Testing a 2-RDM bound against second-order perturbation theory: 6 electrons in 6 orbitals of the benzenium ion with its C4–H10 bond stretched to 1.45 Å

The benzenium ion (C₆H₇⁺, SMILES C1=C[CH+]C=CC1, with its heavy atoms numbered from the left), with its C4–H10 bond stretched from 1.08 to 1.45 Å. Bond lengths in Å: C1–C2, C4–C5 1.37; C2–C3, C3–C4 1.40. We keep 6 electrons in 6 delocalized RHF/6-31G* orbitals, named by their main parts, and freeze the other 36. Filled in the mean field: 1 = σ(C4–H10), 2 = π(C1–C2–C3) + π(C3–C4–C5), 3 = π(C1–C2–C3) − π(C3–C4–C5). Empty: 4 = π*(C1–C2) + π*(C4–C5), 5 = π*(C1–C2) − π*(C4–C5), 6 = σ*(C4–H10).

H = Σ h_pq E_pq + ½ Σ (pq|rs)(E_pq E_rs − δ_qr E_ps), where E_pq = a_p†a_q + b_p†b_q, and a and b annihilate up and down electrons. Our bounds are for this finite model, defined by these rounded integrals, with h_pq = h_qp, (pq|rs) = (qp|rs) = (rs|pq) and all others zero. Repulsion integrals under 5 were replaced by their mean field. All energies are in millihartree.
h11 = −2349, h22 = −2055, h33 = −1900, h44 = −1630, h55 = −1487, h66 = −1822, h16 = −239, h23 = 168, h24 = −102, h25 = 116, h34 = 158, h35 = −19, h45 = 160
(11|11) = 589, (11|22) = 266, (11|33) = 254, (11|44) = 256, (11|55) = 223, (11|66) = 570, (22|22) = 347, (22|33) = 308, (22|44) = 309, (22|55) = 280, (22|66) = 264, (33|33) = 325, (33|44) = 330, (33|55) = 323, (33|66) = 252, (44|44) = 348, (44|55) = 344, (44|66) = 255, (55|55) = 372, (55|66) = 222, (66|66) = 599
(12|12) = 7, (13|13) = 8, (14|14) = 10, (15|15) = 5, (16|16) = 163, (23|23) = 92, (24|24) = 49, (25|25) = 39, (26|26) = 5, (34|34) = 79, (35|35) = 66, (36|36) = 6, (45|45) = 143, (46|46) = 8
(11|16) = 18, (11|23) = −88, (11|24) = 55, (11|25) = −36, (11|34) = −55, (11|35) = 12, (11|45) = −84, (22|16) = 60, (22|25) = −33, (22|34) = −44, (33|16) = 56, (33|34) = −5, (44|16) = 60, (44|25) = 5, (55|16) = 46, (55|25) = 37, (55|34) = 50, (66|16) = −9, (66|23) = −87, (66|24) = 55, (66|25) = −36, (66|34) = −55, (66|35) = 13, (66|45) = −83
(12|13) = −8, (12|14) = 8, (12|15) = −5, (12|26) = 6, (12|36) = −6, (12|46) = 7, (13|14) = −9, (13|15) = 6, (13|26) = −6, (13|36) = 6, (13|46) = −7, (13|56) = 5, (14|15) = −7, (14|26) = 6, (14|36) = −7, (14|46) = 8, (14|56) = −6, (15|46) = −6, (16|23) = −30, (16|24) = 23, (16|25) = −15, (16|34) = −22, (16|35) = 9, (16|45) = −28, (23|24) = −35, (23|35) = 17, (23|45) = 99, (24|35) = 40, (24|45) = −10, (25|34) = 54, (26|36) = −5, (26|46) = 6, (35|45) = 59, (36|46) = −7, (46|56) = −5

To see why a bound on the energy E of the lowest singlet is loose, we weaken the correlation. Let F = Σ ε_p n_p, where ε is the diagonal of the Fock matrix, and replace H by F + λ(H − F). Does the bound get the energy right to second order in λ, and which conditions make it do so? The variational 2-RDM (two-electron reduced density matrix) lower bound, or bootstrap, is a semidefinite program. Its unknowns are the one- and two-body moments (expectation values), and it minimizes ⟨H⟩ under conditions that the true state meets. The moments that it finds, the minimizer, need not be those of any state. They can be taken real, and averaged over spin rotations and the changes of orbitals' signs that leave H unchanged. We start with the sum rules ⟨N⟩ = 6, ⟨E_pq N⟩ = 6⟨E_pq⟩ and ⟨S²⟩ = 0, and with ⟨O†O⟩ ≥ 0 for every O that removes two electrons (the P condition), adds two (Q) or moves one (G). At each step we try further conditions, shortlist them by their results, and from that list keep the cheapest that gains at least two thirds as much as the best, as λ → 0 when we aim at weak coupling and otherwise at λ = 1. But if we aim at weak coupling and some get the second order right, we keep the cheapest of those.

For orbital 1, say, α1 = a1†a1, β1 = b1†b1, α1′ = 1 − α1, n1 = E11, m1 = 2 − n1, S1 is its spin, and z1, s1 and d1 project on zero, single and double occupation. A configuration lists the number of electrons in each orbital. The upper bound comes from a trial state, here the lowest singlet eigenvector, at −8309.202. Its main configurations, with their weights rounded down, are 222000 93.2%, 022002 2.0%, 211110 1.7%, 220200 1.1%, 220020 0.77%, 202200 0.33%. Numbers are computed in floating point unless they are called proved. Proved bounds are rounded outwards. Unproved energies and gains can be off by 1 in their last digit, as we round them so that they add up. Working uses the printed numbers, an expectation value given without working uses the unrounded moments, and a 0 may be a small number rounded.

The ε_p = h_pp + Σ_i [2(pp|ii) − (pi|pi)], summed over filled i, are −735, −659, −551, 22, 55 and 176. The mean-field determinant has ⟨H⟩ = −8249.
Second-order perturbation theory lowers the energy by λ² times the sum over excitations of a squared matrix element divided by the rise in F. That is 163²/1822 ≈ 14.58 for 11→66, 4(40² − 40·54 + 54²)/1287 ≈ 7.32 for 23→45, 79²/1146 ≈ 5.45 for 33→44, 66²/1212 ≈ 3.59 for 33→55, 49²/1362 ≈ 1.76 for 22→44, 4(6² − 6·23 + 23²)/1592 ≈ 1.07 for 12→46, 39²/1428 ≈ 1.07 for 22→55, 4(7² − (−7)·(−22) + 22²)/1484 ≈ 1.02 for 13→46 and 1.00 for the rest, which add up to 36.86.

At λ = 1, ½ and ¼, the lowest singlet's energy less the determinant's, divided by λ², is −60.202, −45.659 and −40.772. The gaps that P, Q and G leave, divided by λ², are 2.688, 1.745 and 1.524. Their limit as λ → 0 comes from another semidefinite program, for the first- and second-order changes in the moments, and is 1.388. It isn't zero, so P, Q and G get even the second-order energy wrong.

Step 1. We aim at weak coupling, and look at λ = ¼, with the lowest eigenvector there as the trial state. We show a few of the moments, rounded, in units of 10⁻⁶. We mostly pick ones that differ a lot from the trial state's, or that a test below depends on.
moment | meaning | trial state | minimizer
m1m3 | holes in σ(C4–H10) times holes in orbital 3 | 58 | 589
m1n6 | holes in σ(C4–H10) times electrons in σ*(C4–H10) | 2597 | 2745
m3n6 | holes in orbital 3 times electrons in σ*(C4–H10) | 65 | 470
n4n5 | electrons in orbital 4 times electrons in orbital 5 | 456 | 720
E42² | a pair from orbital 2 to orbital 4 | −19812 | −23529
E53² | a pair from orbital 3 to orbital 5 | −30168 | −34403
E54² | a pair from orbital 4 to orbital 5 | 720 | 748
Against the trial state, the minimizer changes the terms of H that move no electrons by +0.090. Among the others, it saves most on moving a pair from orbital 3 to orbital 5 (−0.070), then a pair from orbital 2 to orbital 4 (−0.046), then two electrons from σ(C4–H10) and orbital 2 to orbital 4 and σ*(C4–H10) (−0.042).
With K = n4 + n5 + n6 electrons excited, ⟨K(K − 1)⟩/⟨K⟩ would be 1 for double excitations alone. It is 1.00 in the trial state and 1.50 in the minimizer, whose excitations come in larger bunches.

To leading order, a double excitation's probability is the square of its amplitude, the moment that moves two electrons from given filled to given empty spin orbitals. So the sum of those squares, divided by half the number of excited electrons, should be at most 1 to that order. It is 0.998 in the trial state and 1.078 in the minimizer, which gets more amplitude than it pays for in excited electrons.

To find the numbered tests, we scan thousands of simple inequalities at the minimizer, and pick a few that it breaks, favouring short ones with a large estimated gain.

(1) An odd number of electrons in σ(C4–H10), orbital 3 and σ*(C4–H10) leaves a net spin. With Y = m1 − m3 − n6 + 1 and T = S1 − S3 + S6, Y + 2Tz is odd, so its square is at least 1, and averaging over rotations gives 3Y² + 4T² ≥ 3.
⟨Y²⟩ = ⟨1 + 3 m1 − m3 − n6 + 2 z1 + 2 z3 + 2 d6 − 2 m1m3 − 2 m1n6 + 2 m3n6⟩ = 1000000 + 3(1426) − 1660 − 1422 + 2(664) + 2(638) + 2(660) − 2(589) − 2(2745) + 2(470) = 999392
⟨T²⟩ = ⟨¾ s1 + ¾ s3 + ¾ s6 − 2 S1·S3 + 2 S1·S6 − 2 S3·S6⟩ = ¾(97) + ¾(385) + ¾(102) − 2(−26) + 2(−72) − 2(47) = 252
⟨3Y² + 4T² − 3⟩ = 3(999392) + 4(252) − 3000000 = −816, which is impossible. The trial state gives 316.

(2) An orbital that is empty or doubly occupied acts as a spin ½ (Anderson's pseudospin), which adding a pair flips. W = ¼[(n4 − 1)(n5 − 1) + (E45² + E54²)] is a product of the pseudospins of orbitals 4 and 5. It is ¼ or −¾ if neither is singly occupied, and otherwise 0. So W ≤ ¼(1 − s4).
⟨¼(1 − s4) − W⟩ = ⟨¼ n5 + ½ d4 − ¼ n4n5 − ½ E54²⟩ = ¼(1158) + ½(510) − ¼(720) − ½(748) = −9.5, which is impossible. The trial state gives 20.7. Mixing in 9.5/30.2 ≈ 31% of the trial state would repair it, so alone it can close at most that much of the gap.

Erdahl's T1 condition is ⟨O†O + OO†⟩ ≥ 0 for any sum O of products of three annihilators. The three-body terms cancel. T2 is like T1, but for products of a creator followed by two annihilators. T2′ extends T2 by letting each of its two squares add its own single annihilators, on any of the same orbitals, to O. Three sets in braces give the orbitals for each of O's three factors. Doublet or quartet limits O to that spin. We can ask that a few orbitals have a positive reduced density matrix, with only the electron numbers and spins that the other orbitals can complete. Its higher moments are new unknowns, shared with any other condition on those orbitals.
A condition's cost is its number of Lagrange multipliers: one for an equation or inequality, and r(r + 1)/2 for each spin block with r rows, which makes 2034 for P, Q and G.
Several candidates are chosen in advance, with each factor on all the filled or all the empty orbitals. They include two blocks of T2′ that we already expect, together, to get the second order right. To search for good orbitals for another condition, we estimate the gains of many choices at the λ that we look at, solve with up to three of the most promising, and list the best at that λ. Other candidates may just take the orbitals of a numbered test. In all we solve with 20 conditions, and list 13.
condition | cost | gap/λ² at 1 | at ½ | at ¼ | as λ → 0
(2) alone | 1 | 2.688 | 1.744 | 1.519 | 1.384
density matrix of {1,3,6} | 105 | 2.577 | 1.681 | 1.461 | 1.324
T2 on {3,4,5}†{2,3}{4,5} | 378 | 2.456 | 1.426 | 1.173 | 1.015
T1 on {1,2,3}{4,5,6}{4,5,6} | 423 | 1.422 | 0.538 | 0.382 | 0.344
T2 on {1,2,3}†{4,5,6}{4,5,6} | 423 | 2.688 | 1.745 | 1.524 | 1.388
T2′ on {1,3,4}†{1}{2,3,6} | 451 | 2.238 | 1.352 | 1.181 | 1.113
quartet T2 on {1,2,3,4,6}†{1,4,6}{3,4,6} | 465 | 1.900 | 1.107 | 0.945 | 0.862
T1 on {1,3}{1,4,6}{2,3,4,6} | 480 | 1.917 | 1.187 | 1.066 | 1.005
T2′ on {1,2,3}†{4,5,6}{4,5,6} | 825 | 1.599 | 0.475 | 0.209 | 0.076
T2′ on {4,5,6}†{1,2,3}{1,2,3} | 825 | 1.649 | 0.542 | 0.304 | 0.180
T2′ on {1,2,3}†{4,5,6}{4,5,6} plus T2′ on {4,5,6}†{1,2,3}{1,2,3} | 1650 | 1.557 | 0.463 | 0.192 | 0.000
T2 on {4,5,6}†{1,2,3}{4,5,6} | 1863 | 1.441 | 0.590 | 0.412 | 0.345
doublet T1 | 2485 | 0.509 | 0.141 | 0.074 | 0.053
The cheapest that gets the second order right, to these digits, is T2′ on {1,2,3}†{4,5,6}{4,5,6} plus T2′ on {4,5,6}†{1,2,3}{1,2,3}. We keep T2′ on {1,2,3}†{4,5,6}{4,5,6} plus T2′ on {4,5,6}†{1,2,3}{1,2,3}.

Step 2. We aim at full strength, and look at λ = 1. The unit is now 10⁻⁴.
moment | meaning | trial state | minimizer
d6 | σ*(C4–H10) doubly occupied | 217 | 234
m1m2 | holes in σ(C4–H10) times holes in orbital 2 | 28 | 157
m1n5 | holes in σ(C4–H10) times electrons in orbital 5 | 24 | 149
S2·S6 | spin correlation of orbital 2 and σ*(C4–H10) | 3 | 12
E52 | an electron from orbital 2 to orbital 5 | 429 | 399
Against the trial state, the minimizer changes the terms of H that move no electrons by +2.60. Among the others, it saves most on moving an electron from orbital 2 to orbital 5 (−0.74), then two electrons from σ(C4–H10) and orbital 2 to orbital 4 and σ*(C4–H10) (−0.73), then a pair from orbital 3 to orbital 5 (−0.73).
⟨K(K − 1)⟩/⟨K⟩ is 1.44, against 1.07 in the trial state.

(3) W = S4·S6 − S2·S6 vanishes unless σ*(C4–H10) has an unpaired electron. If only orbital 4 has one too, W ≥ −¾, and if only 2 has, W ≥ −¼. If both have, W is 0 in the quartet and ±½√3 in the doublets. So, rounding down, W ≥ −⅞ s6.
⟨⅞ s6 + S4·S6 − S2·S6⟩ = ⅞(11) + (−19) − 12 ≈ −21.4, which is impossible. The trial state gives 7.3.

(4) The spin of σ*(C4–H10) can't pair fully with σ(C4–H10) and orbital 4 at once. They have spin j ≤ 1, and its product with a spin ½ is at least −(j + 1)/2. So S6·(S1 + S4) ≥ −s6.
⟨s6 + S1·S6 + S4·S6⟩ = 11 + (−6) + (−19) = −14, which is impossible. The trial state gives 2.8. So alone it can close at most 14/16.8 ≈ 83% of the gap.

Braces limit O to some orbitals.
We solve with 13 conditions, and list 7.
condition | cost | gap/λ² at 1 | at ½ | at ¼ | as λ → 0
(4) alone | 1 | 1.546 | 0.462 | 0.192 | 0.000
density matrix of {2,4,6} | 105 | 1.544 | 0.463 | 0.192 | 0.000
quartet T2 on {2,3,4,5} | 300 | 1.154 | 0.322 | 0.128 | 0.000
T1 on {1,2,3}{1,2,3}{4,5,6} | 423 | 1.174 | 0.321 | 0.126 | 0.000
T1 on {1,2}{1,3,4,6}{2,3,4,6} | 573 | 1.096 | 0.346 | 0.147 | 0.000
quartet T2 on {1,2,3,4,5,6}†{1,4,6}{3,4,6} | 666 | 1.168 | 0.345 | 0.144 | 0.000
T2 on {4,5,6}†{1,2,3}{4,5,6} | 1863 | 1.154 | 0.313 | 0.123 | 0.000
We keep quartet T2 on {2,3,4,5}.

Step 3. We aim at full strength, and look at λ = 1. The unit is now 10⁻⁵.
moment | meaning | trial state | minimizer
m1m2 | holes in σ(C4–H10) times holes in orbital 2 | 279 | 1179
m1m3 | holes in σ(C4–H10) times holes in orbital 3 | 401 | 1169
m1n6 | holes in σ(C4–H10) times electrons in σ*(C4–H10) | 8914 | 9358
m2n6 | holes in orbital 2 times electrons in σ*(C4–H10) | 286 | 1185
E61E42 | electrons from σ(C4–H10) to σ*(C4–H10) and from orbital 2 to orbital 4 | −5198 | −6181
Against the trial state, the minimizer changes the terms of H that move no electrons by +2.25. Among the others, it saves most on moving two electrons from σ(C4–H10) and orbital 2 to orbital 4 and σ*(C4–H10) (−0.49), then two electrons from σ(C4–H10) and orbital 3 to orbital 4 and σ*(C4–H10) (−0.37), then an electron from orbital 2 to orbital 5 (−0.35).
⟨K(K − 1)⟩/⟨K⟩ is 1.33, against 1.07 in the trial state.

(5) This tests the amplitude for moving two electrons from orbitals 3 and 4 to σ(C4–H10) and σ*(C4–H10) with the T2 operators u = b3†a1a6, v = b1†a1a4 and w = b6†a4a6, writing (u,v) for ⟨u†v + vu†⟩.
(u,u) = ⟨α1β3′α6 + α1′β3α6′⟩ = ⟨½ m1 − ¼ m1m3 − ¼ m1n6 + ¼ m3n6 + ⅓ S1·S3 + ⅓ S1·S6 + ⅓ S3·S6⟩ = ½(4803) − ¼(1169) − ¼(9358) + ¼(1083) + ⅓(59) + ⅓(−80) + ⅓(−102) = −0.5, which is already impossible
(v,v) = ⟨α1β1′α4 + α1′β1α4′⟩ = ⟨½ m1 − z1 + ⅔ S1·S4⟩ = ½(4803) − 2306 + ⅔(−23) ≈ 80
(w,w) = ⟨α4α6β6′ + α4′α6′β6⟩ = ⟨½ n6 − d6 + ⅔ S4·S6⟩ = ½(4757) − 2277 + ⅔(−34) ≈ 79
(u,v) = ⟨−a6†b1†b3a4⟩ = ⟨−⅓ E13E64 − ⅙ E63E14⟩ = −⅓(321) − ⅙(262) ≈ −151
(u,w) = ⟨−a1†b6†b3a4⟩ = ⟨−⅙ E13E64 − ⅓ E63E14⟩ = −⅙(321) − ⅓(262) ≈ −141
(v,w) = ⟨a1†b6†b1a6⟩ = ⟨−⅔ S1·S6⟩ = −⅔(−80) ≈ 53
For O = 2u + v + w, (O,O) = 4(−0.5) + 80 + 79 + 4(−151) + 4(−141) + 2(53) = −905, which is impossible. The trial state gives 291.

(6) X = m1 − n6, or 2 less the electrons in σ(C4–H10) and σ*(C4–H10), takes integer values, so X² ≥ X.
⟨X⟩ = ⟨m1 − n6⟩ = 4803 − 4757 = 46
⟨X²⟩ = ⟨m1 + n6 + 2 z1 + 2 d6 − 2 m1n6⟩ = 4803 + 4757 + 2(2306) + 2(2277) − 2(9358) = 10
⟨½X(X − 1)⟩ = ½(10) − ½(46) = −18, which is impossible. The trial state gives 20.1. So alone it can close at most 18/38.1 ≈ 47% of the gap.

We solve with 10 conditions, and list 7.
condition | cost | gap/λ² at 1 | at ½ | at ¼ | as λ → 0
(6) alone | 1 | 1.147 | 0.319 | 0.126 | 0.000
T2 on {1,3,6}†{1,4}{4,6} | 276 | 1.123 | 0.302 | 0.118 | 0.000
density matrices of {1,2,6}, {1,3,6}, {1,4,6} and {1,5,6} | 420 | 1.045 | 0.263 | 0.100 | 0.000
T1 on {1,2,3}{1,2,3}{4,5,6} | 423 | 0.899 | 0.217 | 0.076 | 0.000
density matrix of {1,3,4,6} | 860 | 0.924 | 0.232 | 0.087 | 0.000
T2 on {1,2,3,4,5,6}†{1,6}{1,4,6} | 1347 | 0.812 | 0.221 | 0.088 | 0.000
T2 on {1,2,3}†{1,2,3}{4,5,6} | 1863 | 0.941 | 0.225 | 0.083 | 0.000
We keep T1 on {1,2,3}{1,2,3}{4,5,6}.

Step 4. We aim at full strength, and look at λ = 1. The unit is now 10⁻⁴.
moment | meaning | trial state | minimizer
m1n4 | holes in σ(C4–H10) times electrons in orbital 4 | 47 | 82
m1n6 | holes in σ(C4–H10) times electrons in σ*(C4–H10) | 891 | 917
n4n6 | electrons in orbital 4 times electrons in σ*(C4–H10) | 44 | 73
E41E46 | electrons from σ(C4–H10) to orbital 4 and from σ*(C4–H10) to orbital 4 | 0 | −18
E61E42 | electrons from σ(C4–H10) to σ*(C4–H10) and from orbital 2 to orbital 4 | −520 | −633
Against the trial state, the minimizer changes the terms of H that move no electrons by +1.83. Among the others, it saves most on moving two electrons from σ(C4–H10) and orbital 2 to orbital 4 and σ*(C4–H10) (−0.59), then two electrons from σ(C4–H10) and orbital 3 to orbital 4 and σ*(C4–H10) (−0.32), then a pair from orbital 3 to orbital 5 (−0.30).

(7) This tests the amplitude for moving two electrons from σ(C4–H10) and σ*(C4–H10) to orbital 4 with the T2 operators u = b4†a1a6, v = b6†a4a6 and w = b6†a1a4.
(u,u) = ⟨α1β4′α6 + α1′β4α6′⟩ = ⟨½ n6 + ¼ m1n4 − ¼ m1n6 − ¼ n4n6 + ⅓ S1·S4 + ⅓ S1·S6 + ⅓ S4·S6⟩ = ½(474) + ¼(82) − ¼(917) − ¼(73) + ⅓(8) + ⅓(−11) + ⅓(−17) ≈ 3.3
(v,v) = ⟨α4α6β6′ + α4′α6′β6⟩ = ⟨½ n6 − d6 + ⅔ S4·S6⟩ = ½(474) − 220 + ⅔(−17) ≈ 5.7
(w,w) = ⟨α1α4β6′ + α1′α4′β6⟩ = ⟨½ n4 − ¼ m1n4 + ¼ m1n6 − ¼ n4n6 + ⅓ S1·S4 + ⅓ S1·S6 + ⅓ S4·S6⟩ = ½(540) − ¼(82) + ¼(917) − ¼(73) + ⅓(8) + ⅓(−11) + ⅓(−17) ≈ 454
(u,v) = ⟨−a4†b4†b6a1⟩ = ⟨−½ E41E46⟩ = −½(−18) = 9
(u,w) = ⟨−a6†b6†b4a4⟩ = ⟨−½ E64²⟩ = −½(38) = −19
(v,w) = ⟨−a6†a1α4 + a6†a1β6⟩ = ⟨½ E61n6 − ⅙ E61n4 + ⅙ E41E64⟩ = ½(8) − ⅙(−9) + ⅙(−37) ≈ −0.7
For O = 15u − 13v + w, (O,O) = 225(3.3) + 169(5.7) + 454 − 390(9) + 30(−19) − 26(−0.7) = −1902, which is impossible. The trial state gives 1081.

(8) This tests the amplitude for moving a pair from orbital 4 to σ*(C4–H10) with the T1 operators u = a1a6b6, v = a1b1a6 and w = a1a4b4.
(u,u) = ⟨α1α6β6 + α1′α6′β6′⟩ = ⟨½ m1 + d6 − ½ m1n6⟩ = 0
(v,v) = ⟨α1β1α6 + α1′β1′α6′⟩ = ⟨½ n6 + z1 − ½ m1n6⟩ = 2
(w,w) = ⟨α1α4β4 + α1′α4′β4′⟩ = ⟨½ m1 + d4 − ½ m1n4⟩ = 367
(u,v) = ⟨b6†b1α1′ − b6†b1α6⟩ = ⟨−½ E61n6 + ½ E61m1⟩ = −1
(u,w) = ⟨a6†b6†b4a4⟩ = ⟨½ E64²⟩ = 19
(v,w) = ⟨−a4†b4†b1a6⟩ = ⟨−½ E41E46⟩ = 9
For O = 19u + 10v − w, (O,O) = 361(0) + 100(2) + 367 + 380(−1) − 38(19) − 20(9) = −715, which is impossible. The trial state gives 379.

We solve with 11 conditions, and list 7.
condition | cost | gap/λ² at 1 | at ½ | at ¼ | as λ → 0
(8) with any coefficients | 6 | 0.880 | 0.207 | 0.074 | 0.000
density matrix of {1,4,6} | 105 | 0.859 | 0.201 | 0.072 | 0.000
T2 on {1,4,6} | 423 | 0.883 | 0.210 | 0.074 | 0.000
T1 on {1,2,3,4,5} | 875 | 0.745 | 0.177 | 0.064 | 0.000
T2 on {1,2,3}†{1,2,3}{4,5,6} | 1863 | 0.857 | 0.200 | 0.069 | 0.000
T2 on {4,5,6}†{1,2,3}{4,5,6} | 1863 | 0.873 | 0.198 | 0.068 | 0.000
all of T1 | 2695 | 0.432 | 0.092 | 0.031 | 0.000
We keep all of T1.

At λ = 1 the gap is now 0.432, and the error in the second-order energy has gone from 1.388 to 0.000. Leaving out each addition in turn would lose 0.070, 0.006, 0.000 and 0.467 at λ = 1. For comparison, P, Q and G would leave 0.508 with all of T1 at a cost of 2695, or 0.061 with all of T2′ at a cost of 30201.

For the conditions that we kept, the Lagrange multipliers write H as a constant plus terms with nonnegative expectation values (a sum-of-squares certificate, too long to print). Rounding them and the trial state, checking in exact arithmetic and rounding the result outwards proves −8309.635 ≤ E ≤ −8309.202.
Evaluating the certificate in the trial state shows where the remaining gap is, rounded so as to add up: 0.035 in P, 0.025 in Q, 0.183 in G, 0.036 in T2′ on {1,2,3}†{4,5,6}{4,5,6} plus T2′ on {4,5,6}†{1,2,3}{1,2,3}, 0.008 in quartet T2 on {2,3,4,5} and 0.145 in all of T1. The other condition has under 0.001.